The Hartree–Fock weight in 3,4-dimethylenethiophene, from energy moments

3,4-Dimethylenethiophene, C₆H₆S, is the planar ring S–CH–C(CH₂)–C(CH₂)–CH, numbered 1 to 5 in that order, with C6 on C3 and C7 on C4. The ring atoms lie on a circle in the yz plane, with z pointing from its centre to S1 and numbers increasing from +z towards +y, and outside bonds are radial (120° angles within substituents). Its bonds, and their symmetric copies, are S1–C2 = 1.67, C2–C3 = 1.45, C3–C4 = 1.51, C3–C6 = 1.36 and C–H = 1.09 Å. Ĥ is the Coulomb Hamiltonian of 8 π electrons (50 more are frozen) in 7 orbitals: π₁² π₂² π₃² π₄² of Hartree–Fock (RHF) in cc-pVDZ, and the 3 virtual π combinations closest to the STO-3G space. Its rounded integrals define a finite-basis problem, not the continuum one. Energies are in mEh, with totals counted from E(RHF) = −628.102 Eh. The Fock levels are π₁ −535 (33% on S1), π₂ −398 (34% on S1), π₃ −378 (19% each on C2 and C5), π₄ −224 (26% each on C2 and C5), π₅ 105 (26% on S1), π₆ 278 (17% each on C3 and C4) and π₇ 411 (32% each on C3 and C4). Percentages are uncertified weights of orbitals on atoms and, below, of vectors in excitations i → a of the RHF determinant (only the largest are listed).

ψ is the lowest of 254 ¹A₁ states (in C₂v), with energy E₀. Bound w = |⟨Φ|ψ⟩|², for the RHF determinant Φ, from its Lanczos coefficients a_k (diagonal) and b_k, which encode its energy moments, and a sharp floor under the second level. Bounds are rounded outwards. Widths are taken from the printed bounds; other table entries, intermediate steps and diagnostics use unrounded values.

As exceptions, (V/D)², the share of the variance and the share of the slack come from the printed numbers.

The second ¹A₁ level (36% π₄² → π₅²), rounded down, is β = 123. A verified Cholesky factorization of Ĥ − β plus a rank-one term proves that only ψ lies below it (this step needs the whole matrix, and is not timed below). So w is Φ's whole weight below 123. These are the heaviest excitations in ψ, each with the norm V and mean energy D of its part of ĤΦ, and the first-order weight (V/D)² (all uncertified):
excitation | coupling V | energy D | (V/D)² | weight in ψ
π₄² → π₅² | 72 | 301 | 0.057 | 0.056
π₃ π₄ → π₅ π₆ | 91 | 698 | 0.017 | 0.035
π₂ π₄ → π₅ π₇ | 50 | 746 | 0.0045 | 0.0079
π₂ π₃ → π₆ π₇ | 64 | 1108 | 0.0033 | 0.0055
π₁ π₄ → π₅ π₇ | 35 | 869 | 0.0016 | 0.0052

Their V² make up 38% of the variance, b₁² = 235.21². With a₁ = 0, Cantelli's inequality gives w ≥ 123²/(123² + 235.21²) ≈ 0.214. Next, a₂ = 723.81, so the Ritz values are 361.905 ∓ √(361.905² + 235.21²) = −69.72 and 793.53. As E₀ is below the first, averaging (Ĥ − 793.53)² in Φ gives w ≤ (235.21² + 793.53²)/863.25² ≈ 0.920 (Gauss). For the other side, the pivots of the Lanczos matrix minus β start from d₁ = −123, with d₂ = 723.81 − 123 + 235.21²/123 = 1050.6. Closing the chain with a* = β + b₂²/d₂ = 123 + 394.13²/1050.6 = 270.9 makes β an eigenvalue, with the levels −122.5, 123 and 994.2 (Gauss–Radau) and the lowest eigenvector (1, −0.5210, 0.5220). No spectrum with these moments has less weight below β (Chebyshev–Markov–Stieltjes), so w ≥ 1/(1 + 0.5210² + 0.5220²) ≈ 0.647.

Repeating this for 10 steps (0.5 ms to find a_k and b_k), the lowest levels also enclose E₀ (Lehmann, Ritz). The last column uses the uncertified w = 0.8438:
k | a_k | b_k | d_k | a* | E₀ ≥ | E₀ ≤ | w ≥ | w ≤ | width/(1 − w)
1 | 0 | 235 | −123 | −327 | −449.8 | 0 | 0.214 | 1 | 5.0
2 | 724 | 394 | 1051 | 271 | −122.6 | −69.7 | 0.647 | 0.920 | 1.7
3 | 1125 | 589 | 855 | 529 | −94.7 | −81.7 | 0.787 | 0.883 | 0.61
4 | 1347 | 713 | 818 | 745 | −89.6 | −85.2 | 0.825 | 0.865 | 0.26
5 | 1560 | 799 | 815 | 908 | −88.3 | −86.6 | 0.837 | 0.855 | 0.12
6 | 1727 | 923 | 820 | 1161 | −87.86 | −87.20 | 0.8412 | 0.8496 | 0.054
7 | 2050 | 971 | 889 | 1183 | −87.73 | −87.46 | 0.8428 | 0.8467 | 0.025
8 | 1859 | 801 | 675 | 1072 | −87.680 | −87.588 | 0.8434 | 0.8450 | 0.010
9 | 1682 | 740 | 610 | 1021 | −87.667 | −87.636 | 0.84362 | 0.84419 | 0.0036
10 | 1695 | 762 | 674 | 984 | −87.662 | −87.651 | 0.84370 | 0.84392 | 0.0014

At k = 3, 59% of the slack is in the lower bound, whose spectrum puts 0.14 at 123. The true second level has 0.029, and the heaviest excited levels have 0.029 at 124 (36% π₄² → π₅²), 0.032 at 370 (21% π₂ → π₅) and 0.011 at 518 (42% π₃ → π₇), uncertified. Lowering β to 18 or −46 would leave w ≥ 0.613 or 0.192. Knowing E₀ = −87.66 would give Eckart's w ≥ 123/210.66 ≈ 0.583, and Gordon's w ≤ 1/(1 + (87.66/235.21)²) ≈ 0.879, and then [0.808, 0.857] at k = 2, [0.835, 0.849] at k = 3 and [0.8415, 0.8458] at k = 4.